Ground-state bootstrap of a pair of double wells

On the whole of ℝ², with ħ = 1, H = ½(p_x² + p_y²) + V and
  V = −0.5(x² + y²) + 0.5(x⁴ + y⁴) + 3(x − y)².
Bound the ground energy E₀ on both sides.

Bounds, including derived ones, are rounded outwards (lower ones down, upper ones up). Widths, growth factors and percentages come from the printed numbers, and keep two significant digits.

Expanded, V = 0.5x⁴ + 0.5y⁴ + 2.5x² − 6xy + 2.5y². The ground state is invariant under (x, y) → (−x, −y) and (x, y) → (y, x). The partial derivatives of V are
  V_x = 2x³ + 5x − 6y
  V_y = 2y³ − 6x + 5y
Stationarity, ⟨[H, O]⟩ = 0, gives
  O = xp_x: ⟨p_x²⟩ = 2⟨x⁴⟩ + 5⟨x²⟩ − 6⟨xy⟩
So E₀ = ⟨ε⟩, with ε = 1.5x⁴ + 1.5y⁴ + 5x² − 12xy + 5y².

Every state has ⟨O†O⟩ ≥ 0, and the ground state also has ⟨O†[H, O]⟩ ≥ 0, as O cannot lower its energy. For O = ∂_x + W, with a polynomial W, these are ⟨P⟩ ≥ 0 and ⟨N⟩ ≥ 0, where
  P = xV_x + W² − W_x, N = ½V_xx − 2WV_x + 0.5|∇W|², and likewise in the other variables.

From below:
  O = ∂_x + 2x − 1.5y: P₁ = 2x⁴ + 9x² − 12xy + 2.25y² − 2
  O = ∂_y − 1.5x + 2y: P₂ = 2y⁴ + 2.25x² − 12xy + 9y² − 2
  ε − 0.5P₁ − 0.5P₂ = 0.5x⁴ + 0.5y⁴ − 0.625x² − 0.625y² + 2
This equals 1.6 + vᵀGv, where the positive pivots of G's Gaussian elimination show that it is a sum of squares:
  v = (y², x², 1), G = [0.5, 0, −0.3125; 0, 0.5, −0.3125; −0.3125, −0.3125, 0.4], pivots ≈ 0.50, 0.50, 0.0094
Hence E₀ ≥ 1.6.

From above:
  O = ∂_x + 3.2x − 0.3y: N₃ = −12.8x⁴ + 1.2x³y − 29x² + 41.4xy − 3.6y² + 7.665
  O = ∂_y − 0.3x + 3.2y: N₄ = 1.2xy³ − 12.8y⁴ − 3.6x² + 41.4xy − 29y² + 7.665
  −ε − 0.143N₃ − 0.143N₄ = 0.3304x⁴ − 0.1716x³y − 0.1716xy³ + 0.3304y⁴ − 0.3382x² + 0.1596xy − 0.3382y² − 2.19219
This equals −2.42 + vᵀGv:
  v = (y², xy, x², 1), G = [0.3304, −0.0858, −0.04, −0.1691; −0.0858, 0.08, −0.0858, 0.0798; −0.04, −0.0858, 0.3304, −0.1691; −0.1691, 0.0798, −0.1691, 0.22781], pivots ≈ 0.33, 0.058, 0.17, 0.017
Hence E₀ ≤ 2.42.

Give weight 1 to x and y and weight 2 to each momentum. Both conditions, for all O up to a total weight, and stationarity, for products of two such O, form a semidefinite program in the moments. Its least and greatest ⟨H⟩ bound E₀, and its duals are checked exactly. The width between the bounds is relative to the zero-point energy, E₀ − min V ≈ 2.20.

constraints | free moments | lower | upper | width | seconds
⟨V⟩ with position moments only | 5 | −0.2501 | none | — | 0.02
weight 2, without ⟨O†[H, O]⟩ ≥ 0 | 5 | 1.61 | none | — | 0.02
weight 2 (8 operators) | 5 | 1.61 | 2.32 | 0.32 | 0.04
weight 3 (16 operators) | 10 | 1.9449 | 1.994 | 0.022 | 0.06
weight 4 (30 operators) | 16 | 1.948376 | 1.94886 | 2.2×10⁻⁴ | 0.1
weight 5 (50 operators) | 25 | 1.94840505 | 1.9484064 | 6.1×10⁻⁷ | 0.3
weight 6 (80 operators) | 35 | 1.94840513 | 1.94840514 | 4.5×10⁻⁹ | 1

Trial states give E₀ ≤ 2.37 (Hartree product) and E₀ ≤ 1.94840514 (44 oscillator states a variable). The bootstrap's upper bound passes the first at weight 2.

With constraints left out at weight 4, each bound's distance from the opposite end of the best interval, [1.94840513, 1.94840514], grows by the factor in brackets:

restriction | lower | upper
momenta appear in no product | 1.9425 (×200) | 2.19 (×530)
no product of two momenta | 1.94820 (×7.0) | 1.9495 (×2.4)
no O above weight 2 mixes variables | 1.9473 (×38) | 1.962 (×30)
⟨O†[H, O]⟩ ≥ 0 only to weight 3, stationarity kept | 1.9449 (×120) | 1.994 (×100)
⟨O†O⟩ only to weight 3 | 1.94748 (×32) | 1.961 (×28)

The same constraints bound other means. The further columns are uncertified.

mean of | certified at weight 4 | a loose optimum at weight 2, without ⟨O†[H, O]⟩ ≥ 0 | Hartree product state
x² | [0.35021, 0.35111] | 0.61 | 0.20
xy | [0.21125, 0.21219] | 0.47 | 0 within 10⁻⁴
x⁴ | [0.32715, 0.32790] | 0.37 | 0.12
p_x² | [1.13784, 1.13829] | 0.99 | 1.24

The covariance of x and y is in [0.21125, 0.21219], so they are correlated. O = x + y − 0.05x³ − 0.08x²y − 0.08xy² − 0.05y³ has zero mean, ⟨O[H, O]⟩ ≤ 0.8037 and ⟨O²⟩ ≥ 0.9169, so E₁ − E₀ ≤ 0.877 (diagonalization gives 0.873). A Gaussian with variances 0.2 and 0.2 gives E₀ ≤ 2.370, above the best upper bound by 19% of the zero-point energy.